Quantum Max Cut on a 4-regular graph with 10 vertices and 20 edges

On 10 qubits, hᵢⱼ = (1 − SWAPᵢⱼ)/2 projects on a singlet. Bound the top eigenvalue λ of Σ hᵢⱼ over the 20 edges 1–2, 1–3, 1–4, 1–6, 2–3, 2–8, 2–10, 3–4, 3–5, 4–5, 4–9, 5–6, 5–7, 6–7, 6–9, 7–8, 7–10, 8–9, 8–10, 9–10.

Bounds are rounded outwards (lower ones down, upper ones up). Percentages come from the printed bounds, and the share of λ that the matching achieves is rounded down.

Any state's score bounds λ from below. A maximum cut, {1,2,5,7,9} | {3,4,6,8,10}, misses 1–2, 3–4, 5–7, 8–10, and scores 16/2 as a product state. Singlets on the matching 1–2, 3–4, 5–7, 6–9, 8–10 leave 1/4 on the other edges, and score 5 + 15/4 = 8.75.

From above, a star of d edges has Σh ≤ (d+1)/2, so the positive parts of 2⟨h⟩ − 1 form a fractional matching. Its dual, yᵢ + yⱼ ≥ 1 with y = 1/2 on every vertex, gives λ ≤ (20 + 5)/2 = 12.5.

Squares of Hermitian operators are nonnegative, and expand by h² = h and {hᵢⱼ, hᵢₖ} = (hᵢⱼ + hᵢₖ − hⱼₖ)/2. Images are under (8 10).
  (8 − 2h₁,₂ − 3h₁,₃ − 4(h₁,₄ + h₁,₆))² = 64 − 17h₁,₂ − 24h₁,₃ − 30(h₁,₄ + h₁,₆) − 3h₂,₃ − 4(h₂,₄ + h₂,₆) − 6(h₃,₄ + h₃,₆) − 8h₄,₆, weight 6
  (6 − h₁,₂ − 3(h₂,₃ + h₂,₈ + h₂,₁₀))² = 36 − 6.5h₁,₂ − 16.5(h₂,₃ + h₂,₈ + h₂,₁₀) − 1.5(h₁,₃ + h₁,₈ + h₁,₁₀) − 4.5(h₃,₈ + h₃,₁₀ + h₈,₁₀), weight 8
  (2 − (h₂,₈ + h₇,₈ + h₈,₉ + h₈,₁₀))² = 4 − 1.5(h₂,₈ + h₇,₈ + h₈,₉ + h₈,₁₀) − 0.5(h₂,₇ + h₂,₉ + h₂,₁₀ + h₇,₉ + h₇,₁₀ + h₉,₁₀), weight 24, 2 images
  (6 − 3(h₄,₉ + h₆,₉) − 2(h₈,₉ + h₉,₁₀))² = 36 − 16.5(h₄,₉ + h₆,₉) − 12(h₈,₉ + h₉,₁₀) − 4.5h₄,₆ − 3(h₄,₈ + h₄,₁₀ + h₆,₈ + h₆,₁₀) − 2h₈,₁₀, weight 11
  (3 − 2(h₁,₂ + h₁,₃ + h₂,₃))² = 9 − 6(h₁,₂ + h₁,₃ + h₂,₃), weight 4
  (3 − 2(h₃,₄ + h₃,₅ + h₄,₅))² = 9 − 6(h₃,₄ + h₃,₅ + h₄,₅), weight 30
  (3 − 2(h₅,₆ + h₅,₇ + h₆,₇))² = 9 − 6(h₅,₆ + h₅,₇ + h₆,₇), weight 30
  (3 − 2(h₇,₈ + h₇,₁₀ + h₈,₁₀))² = 9 − 6(h₇,₈ + h₇,₁₀ + h₈,₁₀), weight 22
The weighted sum is ≥ 0, with constant 6×64 + 8×36 + 2×24×4 + 11×36 + 4×9 + 30×9 + 30×9 + 22×9 = 2034. Dropping non-edges, each coefficient of −h should reach 180:
  1–2: 6×17 + 8×6.5 + 4×6 = 178, short by 2
  1–3: 6×24 + 8×1.5 + 4×6 = 180
  1–4: 6×30 = 180
  1–6: 6×30 = 180
  2–3: 6×3 + 8×16.5 + 4×6 = 174, short by 6
  2–8, 2–10: 8×16.5 + 24×1.5 + 24×0.5 = 180
  3–4: 6×6 + 30×6 = 216
  3–5: 30×6 = 180
  4–5: 30×6 = 180
  4–9: 11×16.5 = 181.5
  5–6: 30×6 = 180
  5–7: 30×6 = 180
  6–7: 30×6 = 180
  6–9: 11×16.5 = 181.5
  7–8, 7–10: 24×1.5 + 24×0.5 + 22×6 = 180
  8–9, 9–10: 24×1.5 + 24×0.5 + 11×12 = 180
  8–10: 8×4.5 + 2×24×1.5 + 11×2 + 22×6 = 262
Since h ≤ 1, λ ≤ (2034 + 8)/180 < 11.3445.

Diagonalization certifies 10.39174 ≤ λ ≤ 10.39175. Measured from the lower end, the stars are 20% off and these squares 9.2%. At level k of a hierarchy, a semidefinite program finds the best sum of squares of degree-k polynomials in Paulis or swaps:
  Pauli level 1 (37 moments): λ ≤ 14.0399, 35% off
  swap level 1 (471 moments, 0.1 s): λ ≤ 10.5587, 1.6% off
  Pauli level 2 (471 moments, 0.3 s): λ ≤ 10.4325, 0.39% off
  swap level 1 plus products of two edges (2122 moments, 7 s): λ ≤ 10.39175, <0.001% off

Uncertified ⟨h⟩ at swap level 1 (in brackets, the top eigenstate), for one edge of each symmetry class: 0.26 (0.14) on 1–2, 0.54 (0.64) on 1–3, 0.70 (0.71) on 1–4, 0.64 (0.61) on 1–6, 0.58 (0.52) on 2–3, 0.64 (0.69) on 2–8, 0.14 (0.03) on 3–4, 0.70 (0.71) on 3–5, 0.59 (0.65) on 4–5, 0.60 (0.58) on 4–9, 0.56 (0.58) on 5–6, 0.27 (0.14) on 5–7, 0.52 (0.55) on 6–7, 0.62 (0.64) on 6–9, 0.67 (0.69) on 7–8, 0.57 (0.57) on 8–9, 0.07 (0.00) on 8–10. The relaxation puts 4.046 on the 10 pairs within {2,7,8,9,10}, where a total spin ≥ 1/2 allows (5 − 1)(5 + 3)/8 = 4. That constraint alone gives 10.5449, closing 8% of the gap.

Total spin 5 scores 0. For each lower total spin S, the top eigenvalue, and its bound from swap level 1 with ⟨hS²⟩ = S(S+1)⟨h⟩ imposed:
  S = 4, irrep [9,1], dimension 10 − 1 = 9: 3.344; bound 3.426
  S = 3, irrep [8,2], dimension 45 − 10 = 35: 6.133; bound 6.379
  S = 2, irrep [7,3], dimension 120 − 45 = 75: 8.250; bound 8.540
  S = 1, irrep [6,4], dimension 210 − 120 = 90: 9.704; bound 9.950
  S = 0, irrep [5,5], dimension 252 − 210 = 42: 10.392; bound 10.543
Only S = 0 has a bound reaching λ.

By the printed squares alone, the matching achieves 8.75/11.3445 ≥ 77.1% of λ.